Quantum Max Cut on a graph with 14 vertices and 17 edges

On 14 qubits, hᵢⱼ = (1 − SWAPᵢⱼ)/2 projects on a singlet. Bound the top eigenvalue λ of Σ hᵢⱼ over the 17 edges 1–2, 2–3, 3–4, 3–9, 3–10, 4–5, 5–6, 6–7, 7–8, 8–9, 8–11, 9–10, 10–11, 10–13, 12–13, 12–14, 13–14.

Bounds are rounded outwards (lower ones down, upper ones up). Percentages come from the printed bounds, and the share of λ that the matching achieves is rounded down.

Any state's score bounds λ from below. A maximum cut, {1,3,5,7,9,11,13,14} | {2,4,6,8,10,12}, misses 3–9, 13–14, and scores 15/2 as a product state. Singlets on the matching 1–2, 3–9, 4–5, 6–7, 8–11, 10–13, 12–14 leave 1/4 on the other edges, and score 7 + 10/4 = 9.5.

From above, a star of d edges has Σh ≤ (d+1)/2, so the positive parts of 2⟨h⟩ − 1 form a fractional matching. Its dual, yᵢ + yⱼ ≥ 1 with y = 1/2 on every vertex, gives λ ≤ (17 + 7)/2 = 12.

Squares of Hermitian operators are nonnegative, and expand by h² = h and {hᵢⱼ, hᵢₖ} = (hᵢⱼ + hᵢₖ − hⱼₖ)/2.
  (3 − 2(h₁,₂ + h₂,₃))² = 9 − 6(h₁,₂ + h₂,₃) − 2h₁,₃, weight 1
  (3 − 2(h₃,₄ + h₄,₅))² = 9 − 6(h₃,₄ + h₄,₅) − 2h₃,₅, weight 1
  (3 − 2(h₅,₆ + h₆,₇))² = 9 − 6(h₅,₆ + h₆,₇) − 2h₅,₇, weight 1
  (2 − (h₇,₈ + h₈,₉ + h₈,₁₁))² = 4 − 2(h₇,₈ + h₈,₉ + h₈,₁₁) − 0.5(h₇,₉ + h₇,₁₁ + h₉,₁₁), weight 3
  (3 − 2(h₁₀,₁₁ + h₁₀,₁₃))² = 9 − 6(h₁₀,₁₁ + h₁₀,₁₃) − 2h₁₁,₁₃, weight 1
  (3 − 2(h₃,₉ + h₃,₁₀ + h₉,₁₀))² = 9 − 6(h₃,₉ + h₃,₁₀ + h₉,₁₀), weight 1
  (3 − 2(h₁₂,₁₃ + h₁₂,₁₄ + h₁₃,₁₄))² = 9 − 6(h₁₂,₁₃ + h₁₂,₁₄ + h₁₃,₁₄), weight 1
The weighted sum is ≥ 0, with constant 9 + 9 + 9 + 3×4 + 9 + 9 + 9 = 66. Dropping non-edges, each coefficient of −h should reach 6:
  1–2: 6
  2–3: 6
  3–4: 6
  3–9: 6
  3–10: 6
  4–5: 6
  5–6: 6
  6–7: 6
  7–8: 3×2 = 6
  8–9: 3×2 = 6
  8–11: 3×2 = 6
  9–10: 6
  10–11: 6
  10–13: 6
  12–13, 13–14: 6
  12–14: 6
So λ ≤ 66/6 = 11.

Diagonalization certifies 10.2389 ≤ λ ≤ 10.2390. Measured from the lower end, the stars are 17% off and these squares 7.4%. At level k of a hierarchy, a semidefinite program finds the best sum of squares of degree-k polynomials in Paulis or swaps:
  Pauli level 1 (79 moments): λ ≤ 14.5038, 42% off
  swap level 1 (2356 moments, 2 s): λ ≤ 10.4920, 2.5% off
  Pauli level 2 (2356 moments, 4 s): λ ≤ 10.3491, 1.1% off

Uncertified ⟨h⟩ at swap level 1 (in brackets, the top eigenstate), for one edge of each symmetry class: 0.88 (0.88) on 1–2, 0.57 (0.56) on 2–3, 0.66 (0.76) on 3–4, 0.61 (0.22) on 3–9, 0.33 (0.42) on 3–10, 0.75 (0.64) on 4–5, 0.64 (0.68) on 5–6, 0.78 (0.74) on 6–7, 0.59 (0.54) on 7–8, 0.62 (0.72) on 8–9, 0.71 (0.67) on 8–11, 0.48 (0.60) on 9–10, 0.65 (0.64) on 10–11, 0.72 (0.68) on 10–13, 0.33 (0.25) on 12–13, 0.85 (1.00) on 12–14. The relaxation puts 12.090 on the 36 pairs within {1…9}, where a total spin ≥ 1/2 allows (9 − 1)(9 + 3)/8 = 12. That constraint alone gives 10.4867, closing 2% of the gap.

By the printed squares alone, the matching achieves 9.5/11 ≥ 86.3% of λ.